Classical Heisenberg spins on the Kekulé-distorted honeycomb lattice, with J₁ and J₂

The infinite Kekulé-distorted honeycomb lattice has sites (0,−2), (2,−2), (−2,0), (2,0), (−2,2), (0,2), repeated with periods (7,0) and (0,7), with metric R² = x² + xy + y². Each site has a classical unit vector S in three dimensions, and H = Σ J Sᵢ·Sⱼ, counting each pair once, with couplings labelled by symmetry class.

class | R² | example | pairs per site
1 | 4 | (2,0) to (0,2) | 1
2 | 9 | (2,0) to (5,0) | 1/2

Bound the ground-state energy per site, E₀, for (J₁, J₂) = (2, −1), (−4, 1), (−3, 1) and (4, −3).

Decimal bounds are rounded outwards (lower ones down, upper ones up). The field that saturates the spins is rounded up, and gaps come from the printed bounds.

The Luttinger–Tisza method relaxes |S| = 1 on every site to ⟨|S|²⟩ = 1 on average. The energy is then a quadratic form in Fourier modes, so E₀ ≥ min λ(k), where λ is the lowest eigenvalue of Λ = ½ Σ J e^(ik·r), summed over the separations r from one sublattice to another. Here k·r = ux + vy, and the sublattices are those of (0,2), (2,0), (0,−2), (−2,0), (2,−2) and (−2,2). The nonzero upper entries are
Λ₁₂ = (1/2)J₁ e^(i(2u−2v))
Λ₁₃ = (1/2)J₂ e^(3iv)
Λ₁₆ = (1/2)J₁ e^(−2iu)
Λ₂₄ = (1/2)J₂ e^(3iu)
Λ₂₅ = (1/2)J₁ e^(−2iv)
Λ₃₄ = (1/2)J₁ e^(i(−2u+2v))
Λ₃₅ = (1/2)J₁ e^(2iu)
Λ₄₆ = (1/2)J₁ e^(2iv)
Λ₅₆ = (1/2)J₂ e^(i(3u−3v))

Symmetric points of the zone, with some exact eigenvalues, are:
k₁ = (0°, 0°): (−2J₁ − J₂)/2, (J₁ − J₂)/2 (×2), (J₂ − J₁)/2 (×2), (2J₁ + J₂)/2
k₂ = (25.7°, 0°): (−J₁ − J₂)/2, (J₁ + J₂)/2, and four more
k₃ = (−17.1°, 17.1°)

For (2, −1), in terms of each class's mean C = ⟨Sᵢ·Sⱼ⟩, the energy per site is E = 2C₁ − (1/2)C₂ ≥ −5/2.
In floating point, λ = −3/2, −2.2321, −2.2913 at the symmetric points. The least found is −2.2913, at k₃. A grid of N steps along each reciprocal period misses at most B(2π/N)²/8, where B sums bounds on Λ's second derivatives in those phases. With B = 17/49, the grids N = 8, 64, 8192 (refined only where needed, in interval arithmetic) have the least λ = −2.2825, −2.2911, −2.29129, and so prove E₀ ≥ −2.310, −2.2916, −2.2913, in 0.4 s.
Coplanar spins at azimuth k·r + φ on the site at r (one φ for each sublattice), with k = (17.1°, −17.1°), φ = (0°, 100.5°, 100.5°, 0°, −102.9°, −156.6°), all at polar angle 90° (as whenever none is given), have C = (−0.98196, 0.65474) and E ≤ −2.2912. So −2.2913 ≤ E₀ ≤ −2.2912. Relative to the size of the upper bound, the gaps were 9.1% (bonds) and 0.0044% (Luttinger–Tisza, all from the grid and rounding). The lower bound used only ⟨|S|²⟩ = 1, so it holds for every mode. The uniform mode has eigenvalue 3/2, so at magnetization M, E ≥ −2.2913 + 3.7913M², and a field h ≥ 7.59, which adds −hM, saturates the spins.

For (−4, 1), E = −4C₁ + (1/2)C₂ ≥ −9/2.
Here λ = −7/2, −4.2016, −4.2720 at the symmetric points. The least found is −4.2720, at k₃. With B = 32/49, the grids N = 8, 64, 8192 have the least λ = −4.2609, −4.2718, −4.2720, and so prove E₀ ≥ −4.312, −4.2726, −4.2721.
Coplanar spins with k = (17.1°, −17.1°), φ = (0°, −74.4°, −74.4°, 0°, −102.9°, 28.5°) have C = (0.994878, −0.584956) and E ≤ −4.2719. So −4.2721 ≤ E₀ ≤ −4.2719. The gaps were 5.3% (bonds) and 0.0047% (Luttinger–Tisza, all from the grid and rounding).

For (−3, 1), E = −3C₁ + (1/2)C₂ ≥ −7/2.
Here λ = −5/2, −3.2122, −3.2787 at the symmetric points. The least found is −3.2787, at k₃. With B = 24/49, the grids N = 8, 64, 8192 have the least λ = −3.2685, −3.27853, −3.2787, and so prove E₀ ≥ −3.307, −3.2792, −3.2788.
Coplanar spins with k = (17.1°, −17.1°), φ = (0°, −76.2°, −76.2°, 0°, −102.9°, 26.7°) have C = (0.99121, −0.61014) and E ≤ −3.2787. So −3.2788 ≤ E₀ ≤ −3.2787. The gaps were 6.7% (bonds) and 0.0030% (Luttinger–Tisza, all from the grid and rounding).

For (4, −3), E = 4C₁ − (3/2)C₂ ≥ −11/2.
Here λ = −7/2, −4.7749, −4.9244 at the symmetric points. The least found is −4.9244, at k₃. With B = 43/49, the grids N = 8, 64, 8192 have the least λ = −4.9030, −4.9241, −4.9244, and so prove E₀ ≥ −4.971, −4.9252, −4.9245.
Coplanar spins with k = (17.1°, −17.1°), φ = (0°, 96.1°, 96.1°, 0°, −102.9°, −161°) have C = (−0.96455, 0.71080) and E ≤ −4.9244. So −4.9245 ≤ E₀ ≤ −4.9244. The gaps were 12% (bonds) and 0.0020% (Luttinger–Tisza, all from the grid and rounding).